Onsager's bound for 38 ions in a round harmonic trap

38 classical point ions move in three dimensions: 30 of kind A (charge q = 1), 6 of kind B (charge q = 2) and 2 of kind C (charge q = 8). A pair at distance r has the energy qq′/r, and the trap gives each particle qρ²/2, where ρ is its distance from the centre. Enclose the lowest energy E₀.

Bounds are rounded outwards (lower ones down, upper ones up). Gaps come from the printed bounds, and shares of the gap are rounded so that they add up.

Onsager's idea is to smear each charge over a ball of radius a. By Newton's theorem that can only lower the repulsions, and it adds the self-energy 3q²/(5a). The result is a charged fluid, whose energy is convex in its density, so it can't lie below the fluid's equilibrium.

The fluid. A layer that encloses the charge y balances at ρ³ = y, and adds (3/2)(y²)^(1/3) per unit charge, whose integral is 0.9(y⁵)^(1/3). Here y runs from 0 to 58, so ρ runs from 0 to 3.8709 and the energy is 782.148.

Smearing also raises a particle's trap energy by (3/10)qa². The two costs are least at a³ = q, when the ball has the fluid's density, and then total 0.9q²/a. The table uses the unrounded a.
kind | a | cost each | cost in all
A | 1 | 0.9 | 27.000
B | 1.2599 | 2.85732 | 17.144
C | 2 | 28.8 | 57.600
Subtracting 101.744 gives E₀ ≥ 680.40.

The best of 300 numerical descents gives 680.40 ≤ E₀ ≤ 681.57. Its particles lie at these ρ:
kind | fluid | crystal | 2a | median distance to the nearest particle of any kind
A | 0.00–3.87 | 3 at 1.57–1.60, 27 at 3.12–3.26 | 2.00 | 1.68
B | 0.00–3.87 | 1 at 1.29, 5 at 2.88–2.97 | 2.52 | 1.93
C | 0.00–3.87 | 2 at 2.23–2.24 | 4.00 | 2.52

Overlapping balls account for 12.6% of the gap (uncertified, from unrounded values): 53 AA pairs within 2.00, the closest at 1.58 (3.0%); 38 AB pairs within 2.26, the closest at 1.88 (2.0%); 22 AC pairs within 3.00, the closest at 2.52 (6.2%); 7 BB pairs within 2.52, the closest at 2.15 (0.7%); 2 BC pairs within 3.26, the closest at 2.90 (0.4%) and 1 CC pair within 4.00, the closest at 3.62 (0.3%). The rest is the smeared crystal's energy above the fluid's. Relative to the correlation energy, 100.6, by which the crystal undercuts the 782.148 of the fluid, the gap is 1.2%. Other shapes, each at its best size, do no better:
smearing | lower bound | gap
hollow spheres | 675.32 | 6.2%
Gaussian clouds | 676.95 | 4.6%
balls of one radius, 1.464 | 670.2 | 11%

By the virial theorem the trap holds a third of E₀, so in any ground state its energy is between 226.80 and 227.19.